Weighted cluster bounds for the spinless t–V model on the Lieb lattice at n = 1/2

Spinless fermions move on an infinite two-dimensional lattice with sites A, B and C in each cell. Each cell's bonds, with the far end's cell offset in brackets, are A–B, A–C, B–A(1,0), C–A(0,1). Coordination numbers are 4 for A, and 2 for B and C.

  H = Σ_bonds [−t T_ij + V q_i q_j],

with T_ij = c†_i c_j + h.c. and q_i = n_i − ½. Here t = 1 and V = 1.5. There are n = 1/2 fermions per site, or 3/2 per cell, and e is the ground-state energy per site. How well do clusters of 2 to 14 sites bound e from below?

Bounds are rounded outwards (lower ones down, upper ones up). Unless stated otherwise, gaps and percentages come from the printed numbers.

Single bonds. First write H as a sum of two-site operators h.
  4 per cell (1 = A, 2 = B): h = −T_12 + 1.5 q_1 q_2. With N = 0 to 2 fermions the lowest levels are 0.375, −1.375 and 0.375.
The minima add, so e ≥ 4 × (−1.375)/3 ≥ −1.8334.

Upper bounds come from trial states. Uncorrelated sites, filled at random, have energy 0. A Hartree–Fock state in a tripled cell (densities that differ by up to 0.62 on equivalent sites) gives e ≤ −0.7724. Separate strips holding 15/16 of the bonds, in matrix-product states of bond dimension 120, give e ≤ −0.7763. Large domains of trial states with densities 1/3 and 2/3 give e ≤ −0.8386. A gap is the distance from a lower bound to −0.8386, relative to the energy 0.8386 gained over the uncorrelated sites.

Anderson's clusters. Averaging a ground state over the lattice's symmetries keeps its energy and gives equivalent terms equal means. The equivalent sites are B ~ C. So if a cluster operator h has the same total coefficient, for each type of term, as one cell of H, then 3e = ⟨h⟩, which is at least the lowest level λ of h over all sectors of particle number. Particle–hole symmetry makes a chemical potential unnecessary. A cluster's means refer to the lowest state of h, or to a mixture if there are several. The table gives the lower bound on e when each total is shared equally, and when the shares are optimized. Sites are named by position, so B10 is site B of cell (1,0).
row | sites | shape | bonds | largest sector | equal weights | optimized | gap | seconds
(a) | A00 B00 C00 | path | 2 | 3 | −1.2254 | −1.2254 | 46% | <0.1
(b) | A00 B00 A10 | path | 2 | 3 | −1.2254 | −1.2254 | 46% | <0.1
(c) | B01 C10 A11 B11 | star | 3 | 6 | −1.0056 | −1.0056 | 20% | <0.1
(d) | A00 B00 C00 A01 | path | 3 | 6 | −1.3188 | −1.2254 | 46% | <0.1
(e) | B01 C10 A11 B11 C11 | star | 4 | 10 | −0.8899 | −0.8899 | 6.1% | <0.1
(f) | A01 B01 C10 A11 B11 C11 | tree | 5 | 20 | −1.0142 | −0.8810 | 5.1% | <0.1
(g) | B00 B01 A10 B10 C10 A11 B11 | tree | 6 | 35 | −0.9871 | −0.9754 | 16% | <0.1
(h) | A01 B01 A10 C10 A11 B11 C11 | tree | 6 | 35 | −1.0997 | −0.8754 | 4.4% | <0.1
(i) | A00 B00 C00 A01 B01 A10 C10 A11 | 8-ring | 8 | 70 | −1.0570 | −1.0570 | 26% | <0.1
(j) | A01 B01 A10 C10 A11 B11 C11 A12 | tree | 7 | 70 | −1.1628 | −0.8734 | 4.1% | <0.1
(k) | A00 B00 C00 A01 B01 C01 A10 C10 A11 | 8-ring, one dangling site | 9 | 126 | −1.0484 | −0.9898 | 18% | 0.3
(l) | A01 B01 A10 C10 A11 B11 C11 A12 A21 | tree | 8 | 126 | −1.1353 | −0.8721 | 4.0% | 0.1
(m) | A01 B01 C01 A02 B02 C10 A11 B11 C11 A12 | 8-ring, two dangling sites | 10 | 252 | −1.0036 | −0.8753 | 4.4% | 0.5
(n) | A01 B01 C01 A02 B02 C10 A11 B11 C11 A12 B12 C12 | 8-ring, four dangling sites | 12 | 924 | −0.9460 | −0.8654 | 3.2% | 0.7
(o) | A00 B00 C00 A01 B01 C01 A02 B02 A10 C10 A11 B11 C11 A12 | two 8-rings, one dangling site | 15 | 3432 | −0.9954 | −0.8716 | 3.9% | 9
(p) | B01 B02 C10 A11 B11 C11 A12 B12 C12 C20 A21 B21 C21 A22 | 8-ring, six dangling sites | 14 | 3432 | −0.9033 | −0.8617 | 2.8% | 2
With equal weights (d), (f), (g), (h), (i), (j), (k), (l), (m), (n), (o) and (p) each lose to some smaller cluster. Optimized, (f) with 6 sites beats every equal-weight row. At equal size, optimized (j) beats (i), (l) beats (k) and (p) beats (o) despite having fewer bonds.

Number the sites as listed, from 1. Row (d) has bonds 12 13 34. Its optimized weights round to
  h = −0.46 T_12 − 2.21 T_13 − 1.33 T_34 + 1.76 q_1 q_2 + 2.24 q_1 q_3 + 2 q_3 q_4.
With 0, 1, 2, … fermions the lowest levels are about 1.50, −3.06, −3.676, −3.06, 1.50. The proved minimum gives e ≥ −3.6762/3 = −1.2254.

Row (f) has bonds 12 24 34 45 46. Its optimized weights round to
  h = −0.15 T_12 − 0.76 T_24 − 3.09(T_34 + T_45 + T_46)/3 − 0.09 q_1 q_2 + 3 q_2 q_4 + 3.09(q_3 q_4 + q_4 q_5 + q_4 q_6)/3.
The levels are about 1.50, −2.639, −2.643, −2.51, −2.643, −2.639, 1.50. The proved minimum gives e ≥ −2.6435/3 ≥ −0.8812. A separate certificate, not shown, has less rounded coefficients, and its own minimum over all particle numbers gives −0.8810.

Row (l) has bonds 12 25 34 45 56 57 69 78. In its certificate, h is the sum over rows of the coefficient times the average of the operators.
operators | equal share | mean at equal shares (uncertified) | optimized coefficient, rounded
T_ij, total −4:
  T_12, T_34, T_69, T_78 | 1/2 | 0.87 | −0.26
  T_25, T_45, T_56, T_57 | 1/2 | 0.40 | −3.74
q_i q_j, total 6:
  q_1 q_2, q_3 q_4, q_6 q_9, q_7 q_8 | 1/2 | −0.21 | −0.13
  q_2 q_5, q_4 q_5, q_5 q_6, q_5 q_7 | 1/2 | −0.08 | 6.13
The levels are about 1.50, −2.607, −2.606, −2.606, −2.616, −2.616, −2.606, −2.606, −2.607, 1.50. The proved minimum gives e ≥ −2.6162/3 ≥ −0.8721. Equal weights let ⟨T_12⟩ exceed ⟨T_25⟩ by 0.47, and the optimum brings both to about 0.44.

Reweighting (l) gains 0.2632, or 89% of its gap at equal weights. By the unrounded bounds of separate runs, reweighting only T_ij gives 72% of that gain and only q_i q_j gives 54%.

The gap 0.0335 of (l) splits among the terms of H by the difference of their uncertified means:
term | coefficient per site | mean in the bound | in the best trial state | part of the gap
T_ij | −4/3 | 0.4399 | 0.4065 | 0.045
q_i q_j | 2 | −0.1427 | −0.1483 | −0.011

Result: −0.8617 ≤ e ≤ −0.8386, a gap of 2.8%. The lower bound comes from row (p), by a separate certificate that is not shown. The best single-domain mean-field energy found, −0.7724, is too high by 0.0662 to 0.0893.